Moment hierarchy for the spin-1 Heisenberg model on the hyperkagome lattice

Spins 1 sit on the infinite hyperkagome lattice (corner-sharing triangles in three dimensions). Its 3D cell has six sites (A1 to A6), and A4(0,1,0) is A4 shifted by (0,1,0) cells. Each cell's twelve bonds are equivalent, with J = 1: A1–A2, A1–A3, A1–A4, A1–A5, A2–A4(0,1,0), A2–A5, A2–A6(1,1,0), A3–A4, A3–A5(0,0,1), A3–A6, A4–A6(1,0,0), A5–A6(0,0,−1).
H = Σ J Sᵢ·Sⱼ counts each bond once, with ħ = 1. Bound the ground-state energy per site, e.

Bounds and proved ranges are rounded outwards (lower ends down, upper ends up), and a tiny safety margin can shift even round values. Gaps and percentages come from the printed numbers.

Let c be the mean of ⟨S·S⟩ over the bonds. Then e = 2c. Squares give a first bound. Their four-spin terms cancel by S×S = iS, and an unbonded pair is given its extreme S·S.
Let S be A1's spin, and L the sum over A2, A3, A4, A5. For U = −4S − L + iS×L and V = 4 + S·L,
  0 ≤ U†·U + V² = 48 + 21S·L + 3L².
On average S·L = 4c and L² ≤ 16 + 4c, so 96c ≥ −96.
Multiplying by 1/48 gives e ≥ −2.0000.

Any state bounds e from above. These repeat a unit along the given cell vectors, perhaps with commuting or disjoint gates on top, so that interval arithmetic can evaluate them on the infinite lattice.
optimized unit | repeated by | e ≤
six unentangled spins | (1,0,0) (0,1,0) (0,0,1) | −1 + 10⁻⁶
six spins with 12 commuting gates exp(−iθSᶻSᶻ), one a bond, in local axes | (1,0,0) (0,1,0) (0,0,1) | −1.2568
two 9-site clusters | (1,1,−1) (1,0,1) (0,1,1) | −1.2271
two 9-site clusters joined by four 3-site gates | (1,1,−1) (1,0,1) (0,1,1) | −1.3467

The matrix ⟨P†Q⟩ over any list of operators is positive semidefinite in every state. A ground state averaged over symmetries keeps its energy, so entries can be equated under translations and 24 point operations, and many vanish or coincide by spin symmetries and time reversal. Optimizing over the remaining entries, or moments, is a semidefinite program, whose dual certificate is verified in interval arithmetic. The list is centred on A1, with 1 included, and reach is the sum of an operator's sites' distances from the centre, in bonds. For example, with A1, A2, A3 as sites 0 to 2, the matrix's real part, summed over components, includes
P \ Q | S₀ | S₁ | S₂ | iS₀×S₁ | iS₀×S₂
S₀ | 2 | c | c | −c | −c
S₁ | c | 2 | ⟨S₁·S₂⟩ | c | 0
S₂ | c | ⟨S₁·S₂⟩ | 2 | 0 | c
iS₀×S₁ | −c | c | 0 | 4 − c − ⟨(S₀·S₁)²⟩ | 2⟨S₁·S₂⟩ − Re⟨(S₀·S₁)(S₀·S₂)⟩
iS₀×S₂ | −c | 0 | c | 2⟨S₁·S₂⟩ − Re⟨(S₀·S₁)(S₀·S₂)⟩ | 4 − c − ⟨(S₀·S₂)²⟩

rung | operators added (how many) | moments | e ≥ | relative gap to −1.3467 | seconds
1 | Sᵢ to reach 1 (5) | 3 | −2.0001 | 49% | <0.1
2 | Sᵢ to reach 5 (115) | 128 | −2.0001 | 49% | <0.1
3 | Sᵢ·Sⱼ on bonds to reach 7 (74) | 279 | −2.0001 | 49% | 0.1
4 | Sᵢ×Sⱼ on bonds to reach 6 (42) | 429 | −1.5891 | 18% | 0.4
5 | rank-2 SᵢSⱼ on bonds to reach 6 (42) | 429 | −1.5891 | 18% | 0.4
6 | products of spins two steps apart to reach 3 (60) | 795 | −1.5780 | 17% | 0.8
7 | three-spin products to reach 3 (56) | 1359 | −1.5029 | 12% | 2
8 | Sᵢ·Sⱼ on bonds to reach 12 (312); Sᵢ×Sⱼ on bonds to reach 10 (192); rank-2 SᵢSⱼ on bonds to reach 10 (192); products of spins two steps apart to reach 6 (252); three-spin products to reach 6 (168) | 6469 | −1.4981 | 11% | 140
Rank 2 is the symmetric traceless part of the tensor product, and pairs two steps apart get all three products. Three-spin products live on connected triples, as Sᵢ(Sⱼ·Sₖ) and Sᵢ·(Sⱼ×Sₖ). Here and below, a list inherits the bound of any list that it contains, where that is higher than its own solve gave.

Starting from rung 7's −1.5029, each group of operators is either dropped or extended by one shell, and the extensions' gains were used to choose rung 8:
operators | e ≥ if dropped | next reach (how many) | moments | e ≥ if extended
Sᵢ | −1.5250 | 6 (185) | 1749 | −1.5029
Sᵢ·Sⱼ on bonds | −1.5179 | 8 (90) | 1421 | −1.5028
Sᵢ×Sⱼ on bonds | −1.5621 | 7 (74) | 1631 | −1.5009
rank-2 SᵢSⱼ on bonds | −1.5029 | 7 (74) | 1631 | −1.5029
products of spins two steps apart | −1.5090 | 4 (108) | 1658 | −1.5027
three-spin products | −1.5780 | 4 (88) | 1679 | −1.5023
Dropping three-spin products costs most, 0.0751 or 48% of that rung's gap. Of the extensions that were run, that of Sᵢ×Sⱼ on bonds gains most, 0.002 or 1.3% of that rung's gap.

Rung 8 raises the −2.0000 worked out above to −1.4981, with a separate certificate that isn't printed. So −1.4981 ≤ e ≤ −1.3467, which is 0.3467 to 0.4981 below the unentangled state's −1. Diagonalizing 12 sites with periods (1,1,0) (1,0,1) (0,1,1) gives an uncertified −1.4684. Minimizing and maximizing a mean under rung 7 and e ≤ −1.3467 bounds it too.
symmetry-averaged mean | rung 8, uncertified | proved range
S·S on A1–A6 (2 steps) | 0.243 | −0.395 to 0.939
S·S on A1–A2(0,−1,0) (2 steps) | 0.243 | −0.521 to 0.800
S·S on A1–A2(0,0,1) (3 steps) | −0.096 | −0.708 to 0.765
S·S on A1–A2(−1,−1,0) (3 steps) | −0.131 | −1.202 to 0.919
S·S on A1–A1(1,0,0) (4 steps) | 0.011 | ≥ −1.317